A one-dimensional cluster ABC with contact forces

The real line holds one particle A of mass 1, one particle B of mass 5 and one particle C of mass 5. H = Σpᵢ²/2mᵢ + Σgᵢⱼδ(xᵢ − xⱼ) over three pairs (ħ = 1), where g(AB) = −4, g(AC) = −3 and g(BC) = −3. Is ABC stable, and where is the bottom E of its spectrum?

Decimal bounds, including those on the margin of stability, are rounded outwards (lower ones down, upper ones up). Percentages come from the printed bounds.

A pair of reduced mass μ has the cusp exp(−κ|x|), with κ = −μg: κ(AB) = 4 × 5/6 = 10/3, κ(AC) = 3 × 5/6 = 5/2 and κ(BC) = 3 × 5/2 = 15/2. So AB is bound at −½ × 10/3 × 4 = −20/3, AC is bound at −½ × 5/2 × 3 = −15/4 and BC is bound at −½ × 15/2 × 3 = −45/4.

Hall–Post: the internal kinetic energy is the sum of the pairs' relative ones with weights (mᵢ + mⱼ)/11, and each weight divides that pair's energy. That gives E ≥ −(20/3)/(6/11) − (15/4)/(6/11) − (45/4)/(10/11) = −1133/36 ≥ −31.4723.

Barta: E is at least the least Hψ/ψ of any positive ψ. The product ψ of the three cusps cancels every δ, and decays in each gap at the rate a = Σκ of the pairs spanning it. With vᵢ = −∂ᵢ ln ψ/mᵢ, the three orderings up to reflection have
ordering | a | v | Hψ/ψ = −Σ½mv² | probability
ABC | 35/6, 10 | −35/6, −5/6, 2 | −1225/72 − 125/72 − 10 = −115/4 | 13/32
ACB | 35/6, 65/6 | −35/6, −1, 13/6 | −1225/72 − 5/2 − 845/72 = −125/4 | 3/8
BAC | 65/6, 10 | −13/6, 5/6, 2 | −845/72 − 25/72 − 10 = −265/12 | 7/32
The least value, in ACB, proves E ≥ −125/4 = −31.2500. The probabilities go as 1/Πa, and averaging gives E ≤ −1355/48 ≤ −28.2291.

The v need not be a gradient. Squaring ∂ᵢ + mᵢvᵢ proves E ≥ −max Σ½mv² whenever the separation speeds of two neighbours, before and after their exchange, add up to at least −2g: 8 for AB, 6 for AC and 6 for BC. The optimum rounds to this, with v reversed and negated in mirror images.
ordering | v | Σ½mv²
ABC | −5.67, −0.89, 2.03 | 28.35695
ACB | −5.47, −0.99, 2.09 | 28.33095
BAC | −2.45, 0.77, 2.29 | 28.41295
In ABC, for instance, AB has 4.78 + 3.22 = 8 with BAC and BC has 2.92 + 3.08 = 6 with ACB. Hence E ≥ −28.41295.

For an upper bound, let the rate in a gap depend freely on the two groups that it separates: a = 5.6 for A–BC, 11 for B–AC and 10.3 for C–AB.
ordering | probability | v | Σ½mv² | contacts Σga
ABC | 0.4089 | −5.6, −0.94, 2.06 | 28.50 | −22.4 − 30.9 = −53.3
ACB | 0.3829 | −5.6, −1.08, 2.2 | 30.70 | −16.8 − 33 = −49.8
BAC | 0.2082 | −2.2, 0.7, 2.06 | 22.95 | −44 − 30.9 = −74.9
The unrounded entries give E ≤ −28.2710, and sums of 3, 8 and 24 such functions give −28.2823, −28.2946 and −28.2967 (0.57 s).

Against E ≤ −28.2967, relative gaps are 11% for Hall–Post, 10% for Barta and 0.21% for the unrounded v, whose bound is −28.3573 (8 ms). Uncertified, the optimum's multipliers (and the trial state) give probability 0.411 (0.408) to ABC, 0.399 (0.388) to ACB and 0.190 (0.204) to BAC, while ⟨δ⟩ is 4.66 (4.62) for AB, 4.37 (4.32) for AC and 8.32 (8.39) for BC.

Thresholds are −45/4 for A + BC, −20/3 for C + AB and −15/4 for B + AC. So ABC is stable, by at least 17.0467 and at most 17.1073, against A + BC.